A sum of squares for two coupled anharmonic coordinates

(a) A particle in two dimensions has H = −∇² + V with V = x⁴/2 + x³y/4 + y⁴/4 (ħ²/2m = 1). E₀ is its lowest energy. Enclose E₀ between a sum of squares and a Gaussian.
(b) As in (a), with V = x⁴/2 + x³y/2 + y⁴/4.

Bounds are rounded outwards (lower ones down, upper ones up). Gaps and percentages come from the rounded numbers as printed.

(a) For any real vector field W, H = ΣAᵢ†Aᵢ + U with Aᵢ = ∂ᵢ + Wᵢ and U = V + div W − |W|². So E₀ ≥ min U.

W = (2x/3, 2y/3) has div W = 4/3 and |W|² = 4x²/9 + 4y²/9, so
  U = x⁴/2 + x³y/4 + y⁴/4 − 4x²/9 − 4y²/9 + 4/3
    = (1/2)(x² + xy/4 − y²/6 − 4/9)² + (17/72)(3xy/34 + y² − 56/51)² + (109/816)(xy + 64/109)² + 2660/2943
and E₀ ≥ 2660/2943 > 0.903.

W = (3x/4 + y/20, x/20 + y/2) has div W = 5/4 and |W|² = 113x²/200 + xy/8 + 101y²/400, so
  U = x⁴/2 + x³y/4 + y⁴/4 − 113x²/200 − xy/8 − 101y²/400 + 5/4
    = (1/2)(x² + xy/4 − y²/20 − 227/400)² + (199/800)(5xy/199 + y² − 2287/3980)² + (37/1990)(xy + 41/80)² + (1/400)(x + y)² + y²/400 + 513/512
and E₀ ≥ 513/512 > 1.001.

Upper bound. Let ψ² be Gaussian with covariance C = [[α, κ], [κ, β]] and mean 0, so that its kinetic energy is tr C⁻¹/4. Here ⟨V⟩ = 3α²/2 + 3ακ/4 + 3β²/4. With α = 1/2, β = 1/2 and κ = 0, E₀ ≤ (1/2 + 1/2) + (3/8 + 3/16) = 25/16 < 1.563.

So 1.001 ≤ E₀ ≤ 1.563, a gap of 37% of the zero-point energy. Numerically (uncertified) E₀ ≈ 1.5021. On the same scale the lower bounds 0.903 and 1.001 miss it by 40% and 33%, and the upper by 4.1%.

(b) W = (x/2, y/2) has div W = 1 and |W|² = x²/4 + y²/4, so
  U = x⁴/2 + x³y/2 + y⁴/4 − x²/4 − y²/4 + 1
    = (1/2)(x² + xy/2 − y²/3 − 1/4)² + (7/36)(3xy/7 + y² − 6/7)² + (29/168)(xy + 45/58)² + 335/464
and E₀ ≥ 335/464 > 0.72.

W = (3x/5 + y/10, x/10 + 3y/5) has div W = 6/5 and |W|² = 37x²/100 + 6xy/25 + 37y²/100, so
  U = x⁴/2 + x³y/2 + y⁴/4 − 37x²/100 − 6xy/25 − 37y²/100 + 6/5
    = (1/2)(x² + xy/2 − 3y²/20 − 37/100)² + (191/800)(30xy/191 + y² − 851/955)² + (73/3820)(xy + 113/365)² + 6863/7300
and E₀ ≥ 6863/7300 > 0.94.

Upper bound. Here ⟨V⟩ = 3α²/2 + 3ακ/2 + 3β²/4. With α = 1/2, β = 2/3 and κ = −1/6, E₀ ≤ (6/11 + 9/22) + (3/8 − 1/8 + 1/3) = 203/132 < 1.54.

So 0.94 ≤ E₀ ≤ 1.54, a gap of 41% of the zero-point energy. Numerically (uncertified) E₀ ≈ 1.476. On the same scale the lower bounds 0.72 and 0.94 miss it by 51% and 36%, and the upper by 4.3%.